The saturation field of the spin-1 Heisenberg two-leg ladder with biquadratic exchange

Each cell n ∈ ℤ has spins aₙ and bₙ of length 1 (ħ = 1), and

H = H₀ − h Sᶻ_total, with H₀ = Σₙ [aₙ·aₙ₊₁ + bₙ·bₙ₊₁ + aₙ·bₙ − (aₙ·aₙ₊₁)² − (bₙ·bₙ₊₁)² − (aₙ·bₙ)²].

Bracket h_sat, the least h at which the polarized state is a ground state.

Bounds and percentage ranges are rounded outwards (lower ends down, upper ends up). Excesses come from the printed numbers.

The polarized state has ⟨H₀⟩ = 3 × 1 − 3 × 1 = 0 per cell. A magnon (one spin lowered by a step) of momentum k costs an eigenvalue of h + T, where the Hermitian matrix T has

T_aa = −3 + 2 cos k, T_bb = −3 + 2 cos k, T_ab = 1.

With u = cos k, det(h + T) = (h + 2u − 4)(h + 2u − 2). This is h(h − 2) at k = 0 and (h − 6)(h − 4) at k = π. Over all k, the largest root in h occurs at k = π. Below it a magnon lowers the energy, so h_sat ≥ h₁ = 6, where det(h + T) = 4(u + 1)(u + 2).

N magnons that change H₀ by E prove h_sat ≥ −E/N. A site named twice is lowered twice. On Bloch sums of the magnon pairs a₁a₁, a₁b₁, a₁a₂ and b₁b₁ with momentum 0, H₀ changes by [[−11, 2, 4, −1], [2, −6, 0, 2], [4, 0, −6, 0], [−1, 2, 0, −11]], with lowest level at most −14.2329, so h_sat ≥ 7.1164, above h₁. Each row below limits the span from the first magnon to the last, in sites ordered a₁, b₁, a₂, …, which cramps the larger N.

N | greatest span | states | momentum | mean span | h_sat ≥ | above h₁?
2 | 48 | 98 | 0 | 0.6 | 7.5898 | yes
3 | 24 | 648 | π | 6.8 | 7.0842 | yes
4 | 12 | 860 | 0 | 7.0 | 7.4216 | yes
5 | 8 | 756 | π | 5.9 | 6.8049 | yes
6 | 6 | 432 | 0 | 5.1 | 6.1635 | yes

The two magnons favour a₁a₁ (33%), b₁b₁ (33%) and a₁b₁ (9.8%), with the rest spread over other configurations.

From above, H is the sum of the translates of

K = a₁·a₂ + b₁·b₂ + (1/2) (a₁·b₁ + a₂·b₂) − (a₁·a₂)² − (b₁·b₂)² − (1/2) [(a₁·b₁)² + (a₂·b₂)²] − h[(1/2) (aᶻ₁ + aᶻ₂ + bᶻ₁ + bᶻ₂)],

whose polarized state lies below all its states with 1, 2, 3 and 4 magnons beyond h ≈ 6.000, 8.2015, 7.134 and 6.947 respectively (no larger number needs more than the highest of these), so h_sat ≤ 8.202. Longer runs of sites, and added terms that cancel between translates, give these upper bounds:

best cluster tried of each length | equal shares | best terms added | excess over 7.5898 | time
a₁…b₂ | 8.202 | 8.202 | 8.1% | 0.1 s
a₁…a₃ | 9.098 | 7.965 | 4.9% | 0.3 s
a₁…b₃ | 8.763 | 7.772 | 2.4% | 1 s

So 7.5898 ≤ h_sat ≤ 7.772, which exceeds h₁ by 26.4 to 29.6%. The lower bound comes from the row with N = 2 and greatest span 48, and the upper from the row a₁…b₃, by separate certificates that are not printed.

With coupling g on (aₙ·aₙ₊₁)² + (bₙ·bₙ₊₁)² + (aₙ·bₙ)², and 2, 3 and 4 magnons kept within spans of only 32, 16 and 10 sites, which can understate or hide their binding:

g | h₁ | reached at | from 2 to 4 magnons | best upper bound on a₁…b₃
−0.25 | 6 | k = π | not needed | 6.0001
−0.5 | 6 | k = π | 6.2007 (N = 2) | 6.3612
−1.5 | 6 | k = π | 9.2314 (N = 2) | 9.3893
−2 | 6 | k = π | 10.9299 (N = 2) | 11.0728
−3 | 6 | k = π | 14.3803 (N = 2) | 14.5073